Certified correlations of the spin-½ Heisenberg isosceles triangular tube

Each cell n ∈ ℤ has spins aₙ, bₙ and cₙ of length ½ (ħ = 1), and

H = Σₙ [aₙ·aₙ₊₁ + bₙ·bₙ₊₁ + cₙ·cₙ₊₁ + 0.25 (aₙ·bₙ + bₙ·cₙ) + 2 aₙ·cₙ].

Bound the mean of O = bₙ·aₙ₊₁, averaged over n, in every ground state, and then other correlations.

Bounds, including those on probabilities, are rounded outwards (lower ones down, upper ones up). Widths and probabilities come from the printed bounds.

The spectrum of O runs from −0.75 to 0.25. A matrix-product state of bond dimension χ = 48 has energy at most U = −2.1624 per cell. A ground state of H is a trial state for H + tΣₙO, so if that operator's energy is at least L(t), then t⟨O⟩ ≥ L(t) − U.

For t = 2, that operator is the sum of the translates of

K = a₁·a₂ + b₁·b₂ + c₁·c₂ + 0.25 a₂·b₂ + 0.5 b₁·c₁ − 0.25 b₂·c₂ + 0.75 a₁·c₁ + 1.25 a₂·c₂ + 2 b₁·a₂.

The sectors of K begin at −3.1252 for total spin 0, −2.802 for 1, −1.396 for 2 and 1.875 for 3. So ⟨O⟩ ≥ (−3.126 + 2.1624)/2 ≥ −0.482.

Averaged over translations, any state's density matrix on the consecutive sites a₁, b₁, c₁, a₂, b₂, c₂, a₃, b₃, c₃, a₄, b₄ (written a₁…b₄) has equal marginals on its first and last eight spins. Minimizing the energy over all such matrices, at round values of t picked with hindsight from the optimization below, gives:

t | L(t) | ⟨O⟩
−2 | −2.493 | ≤ 0.166
−1 | −2.320 | ≤ 0.158
−0.5 | −2.261 | ≤ 0.198
0.5 | −2.262 | ≥ −0.200
1 | −2.354 | ≥ −0.192
2 | −2.713 | ≥ −0.276

With t optimized for each side, and shown rounded, the interval closes as follows. Each row rests on separate certificates, which are not printed. At infinite t, H drops out, which leaves a bound on O alone, such as an end of its spectrum. Widths are fractions of the operator's spectral range.

best cluster tried of each length, by L(0) | L(0) | best t (lower, upper) | ⟨O⟩ | width | time
a₁…c₂ | −2.753 | 2.42, −∞ | −0.473 to 0.25 | 72% | 0.1 s
b₁…b₃ | −2.503 | 1.57, −12 | −0.371 to 0.246 | 62% | 0.1 s
a₁…b₃ | −2.275 | 0.87, −2.321 | −0.258 to 0.222 | 48% | 0.2 s
b₁…a₄ | −2.246 | 0.7423, −1.32 | −0.207 to 0.167 | 37% | 0.4 s
a₁…a₄ | −2.235 | 0.708, −1.18 | −0.191 to 0.159 | 35% | 1 s
a₁…b₄ | −2.235 | 0.749, −1.18 | −0.183 to 0.157 | 34% | 4 s

Without any U, a₁…b₄ allows −0.75 to 0.25; with U = −1.253 (χ = 1), −0.652 to 0.25; with U = −1.822 (χ = 2), −0.445 to 0.25; with U = −2.051 (χ = 4), −0.298 to 0.217; with U = −2.14 (χ = 8), −0.211 to 0.174.

The same method bounds other means. The last two columns, from the density matrix that gives L(0) and from the trial state, are uncertified.

operator | spectral range | proved on a₁…b₄ | width | at L(0) | trial state
aₙ·aₙ₊₁ | 1 | −0.371 to −0.108 | 26% | −0.248 | −0.222
bₙ·bₙ₊₁ | 1 | −0.501 to −0.427 | 7.4% | −0.500 | −0.442
aₙ·bₙ | 1 | −0.201 to 0.154 | 36% | −0.006 | −0.005
aₙ·cₙ | 1 | −0.723 to −0.458 | 27% | −0.619 | −0.637
cₙ·aₙ₊₁ | 1 | 0.093 to 0.238 | 15% | 0.184 | 0.168
bₙ·aₙ₊₁ | 1 | −0.183 to 0.157 | 34% | 0.004 | 0.003
cₙ·aₙ₊₂ | 1 | −0.292 to 0.054 | 35% | −0.131 | −0.069
bₙ·aₙ₊₂ | 1 | −0.188 to 0.151 | 34% | −0.003 | −0.002
aₙ·aₙ₊₂ | 1 | −0.057 to 0.226 | 28% | 0.127 | 0.067

These averages over n have consequences. The spins bₙ and bₙ₊₁ are entangled for at least some n, as −0.427 < −0.25, the limit for separable states, and form a singlet with mean probability 67.7 to 75.1%. The spins aₙ and cₙ are entangled for at least some n, as −0.458 < −0.25, and form a singlet with mean probability 70.8 to 97.3%. The signs of ⟨aₙ·bₙ⟩, ⟨bₙ·aₙ₊₁⟩, ⟨cₙ·aₙ₊₂⟩, ⟨bₙ·aₙ₊₂⟩ and ⟨aₙ·aₙ₊₂⟩ stay open.